A sum of squares for three coupled anharmonic coordinates

(a) A particle in three dimensions has H = −∇² + V with V = 9x⁴ + 4x²y² + x²z² + y⁴/4 + 4z² (ħ²/2m = 1). E₀ is its lowest energy. Enclose E₀ between a sum of squares and a Gaussian.
(b) As in (a), with V = 9x⁴ + 4x²y² + x²z² + y⁴ + 4z².
(c) As in (a), with V = 9x⁴ + 4x²y² + x²z² + 4y⁴ + 4z².

Bounds are rounded outwards (lower ones down, upper ones up). Gaps and percentages come from the rounded numbers as printed.

(a) For any real vector field W, H = ΣAᵢ†Aᵢ + U with Aᵢ = ∂ᵢ + Wᵢ and U = V + div W − |W|². So E₀ ≥ min U.

W = (x, y, z) has div W = 3 and |W|² = x² + y² + z², so
  U = 9x⁴ + 4x²y² + x²z² + y⁴/4 − x² − y² + 3z² + 3
    = 9(x² + y²/18 − 1/9)² + (2/9)(y² − 2)² + 3x²y² + x²z² + x² + 3z² + 2
and E₀ ≥ 2.

W = (5x/2, y, 2z) has div W = 11/2 and |W|² = 25x²/4 + y² + 4z², so
  U = 9x⁴ + 4x²y² + x²z² + y⁴/4 − 25x²/4 − y² + 11/2
    = 9(x² + 5y²/36 − 25/72)² + (11/144)(y² − 19/22)² + 3x²y²/2 + x²z² + 767/176
and E₀ ≥ 767/176 > 4.35.

Upper bound. Let ψ² be Gaussian with variances (α, β, δ) and mean 0, so that its kinetic energy is 1/(4α) + 1/(4β) + 1/(4δ). Here ⟨V⟩ = 27α² + 4αβ + αδ + 3β²/4 + 4δ. With α = 1/6, β = 1/2 and δ = 1/4, E₀ ≤ (3/2 + 1/2 + 1) + (3/4 + 1/3 + 1/24 + 3/16 + 1) = 85/16 < 5.32.

So 4.35 ≤ E₀ ≤ 5.32, a gap of 19% of the zero-point energy. Numerically (uncertified) E₀ ≈ 5.237. On the same scale the lower bounds 2.00 and 4.35 miss it by 62% and 17%, and the upper by 1.6%.

(b) W = (3x/2, 3y/2, 3z/2) has div W = 9/2 and |W|² = 9x²/4 + 9y²/4 + 9z²/4, so
  U = 9x⁴ + 4x²y² + x²z² + y⁴ − 9x²/4 − 9y²/4 + 7z²/4 + 9/2
    = 9(x² + y²/9 − 1/8)² + (8/9)(y² − 9/8)² + 2x²y² + x²z² + 7z²/4 + 207/64
and E₀ ≥ 207/64 > 3.23.

W = (7x/3, 4y/3, 2z) has div W = 17/3 and |W|² = 49x²/9 + 16y²/9 + 4z², so
  U = 9x⁴ + 4x²y² + x²z² + y⁴ − 49x²/9 − 16y²/9 + 17/3
    = 9(x² + 2y²/9 − 49/162)² + (5/9)(y² − 23/45)² + x²z² + 2537/540
and E₀ ≥ 2537/540 > 4.69.

Upper bound. Here ⟨V⟩ = 27α² + 4αβ + αδ + 3β² + 4δ. With α = 1/6, β = 1/3 and δ = 1/4, E₀ ≤ (3/2 + 3/4 + 1) + (3/4 + 2/9 + 1/24 + 1/3 + 1) = 403/72 < 5.60.

So 4.69 ≤ E₀ ≤ 5.60, a gap of 16% of the zero-point energy. Numerically (uncertified) E₀ ≈ 5.531. On the same scale the lower bounds 3.23 and 4.69 miss it by 42% and 15%, and the upper by 1.2%.

(c) W = (2x, 2y, 2z) has div W = 6 and |W|² = 4x² + 4y² + 4z², so
  U = 9x⁴ + 4x²y² + x²z² + 4y⁴ − 4x² − 4y² + 6
    = 9(x² + 2y²/9 − 2/9)² + (32/9)(y² − 7/16)² + x²z² + 39/8
and E₀ ≥ 39/8 = 4.875.

W = (7x/3, 2y, 2z) has div W = 19/3 and |W|² = 49x²/9 + 4y² + 4z², so
  U = 9x⁴ + 4x²y² + x²z² + 4y⁴ − 49x²/9 − 4y² + 19/3
    = 9(x² + 11y²/54 − 49/162)² + (1175/324)(y² − 281/705)² + x²y²/3 + x²z² + 2087/423
and E₀ ≥ 2087/423 > 4.933.

Upper bound. Here ⟨V⟩ = 27α² + 4αβ + αδ + 12β² + 4δ. With α = 3/20, β = 1/5 and δ = 1/4, E₀ ≤ (5/3 + 5/4 + 1) + (243/400 + 3/25 + 3/80 + 12/25 + 1) = 3697/600 < 6.162.

So 4.933 ≤ E₀ ≤ 6.162, a gap of 20% of the zero-point energy. Numerically (uncertified) E₀ ≈ 6.0794. On the same scale the lower bounds 4.875 and 4.933 miss it by 20% and 19%, and the upper by 1.4%.